A biaxial molecular magnet of spin 4 in a field along its medium axis: bounds from sums of squares

A giant spin has the anisotropy D S_z² + E′(S_x² − S_y²), with D = −1 and E′ = −0.3, so that z is its easy axis and y its hard one. The Zeeman field is (4, 0, 0). On the 9 states of S = 4, with [S_x, S_y] = iS_z,
H = −0.3 S_x² + 0.3 S_y² − S_z² − 4 S_x.
Bound the lowest eigenvalue E.

Bounds are rounded outwards (lower ones down, upper ones up). Gaps and percentages come from the printed numbers, unless stated otherwise.

A coherent state along the unit vector n has ⟨S_x²⟩ = 14 n_x² + 2, so ⟨H⟩ = −4.2 n_x² + 4.2 n_y² − 14 n_z² − 16 n_x − 2. At n = (√0.6636, 0, 0.58), E ≤ −22.53. At the unrounded minimum the curvatures of ⟨H⟩/S are 1.635 and 9.100, so harmonic fluctuations would lower its −22.531 by (√9.100 − √1.635)²/4, to −23.286 (uncertified). With m the projection on the unrounded best n, the states m = 3 and 2 lie 5.37 and 10.1 above m = 4, and |⟨4|H|2⟩| ≈ 2.82. Mixing m ≥ 2 gives E ≤ −23.279 and m ≥ 0 gives E ≤ −23.579.

Berezin–Lieb. H is an integral over coherent-state projectors, which resolve the identity, of a function found by S_x → 5 n_x and S_x² → 5·5.5 n_x² − 2.5. So E is at least that function's minimum on the sphere. The function is −8.25 n_x² + 8.25 n_y² − 27.5 n_z² − 20 n_x + 2.5. Adding 27.5 (n² − 1) and completing squares, E ≥ 2.5 − 27.5 − 10²/19.25 ≥ −30.20.

Real squares. Adding 1 times the Casimir S_x² + S_y² + S_z² = 20 gives H + 20 = 0.7 S_x² + 1.3 S_y² − 4 S_x. Completing each square, E ≥ −20 − 2²/0.7 ≥ −25.72. Equality would need the sharp values S_x ≈ 2.86 and S_y = 0, against ΔS_y ΔS_z ≥ |⟨S_x⟩|/2 ≈ 1.43.

Complex squares are positive too, and bring in the commutators:
A = 0.715 S_x − 1.93, A†A = 0.511225 S_x² − 2.7599 S_x + 3.7249,
B = 0.015 S_z − 0.14 iS_y, B†B = 0.0196 S_y² + 0.000225 S_z² − 0.0021 S_x.
With 1.015 times the Casimir,
H + 20.3 = 0.715 S_x² + 1.315 S_y² + 0.015 S_z² − 4 S_x = A†A/0.715 + B†B/0.015 + r S_y² − 1.93²/0.715,
where r = 1.315 − 0.14²/0.015 ≈ 0.0083 > 0. So E ≥ −20.3 − 1.93²/0.715 ≥ −25.51.

Diagonalization gives E ≤ −23.96529, which is about 1.43 below the best coherent state's −22.531. Gaps are shares of that 1.43. The ground state's unrounded moments give ⟨A†A/0.715⟩ ≈ 1.2, ⟨B†B/0.015⟩ ≈ 0.35 and ⟨r S_y²⟩ ≈ 0.0047. The harmonic estimate is too high by 48%. The best sums of squares of polynomials of degree d in the spin give these bounds, beside the (uncertified) moments of their dual solutions. Each row has its own certificate, which isn't printed, so d = 1 can beat the rounded squares above.
d | operators | E ≥ | gap | ⟨S_x²⟩ | ⟨S_y²⟩ | ⟨S_z²⟩ | ⟨S_x⟩ | time
1 | 4 | −25.50845 | 108% | 7.28 | 0.14 | 12.58 | 2.70 | 20 ms
2 | 9 | −23.96797 | 0.19% | 13.02 | 0.56 | 6.42 | 3.45 | 50 ms
3 | 16 | −23.96530 | 0.00070% | 13.05 | 0.56 | 6.39 | 3.46 | 0.2 s
exact | – | −23.96530 | – | 13.05 | 0.56 | 6.39 | 3.46 | –

For other spins, with the linear terms multiplied by S/4, the energy, that scale and each method's gap are below. The row S = 4 uses the figures above, and the others unrounded ones.
S | E ≤ | scale | Berezin–Lieb | real squares | d = 1 | d = 2
2 | −6.51 | 0.610 | 608% | 150% | 127% | ≤0.01%
4 | −23.96 | 1.43 | 436% | 123% | 108% | 0.19%
8 | −90.99 | 2.62 | 445% | 147% | 137% | 1.6%
16 | −354.03 | 3.65 | 651% | 257% | 249% | 12%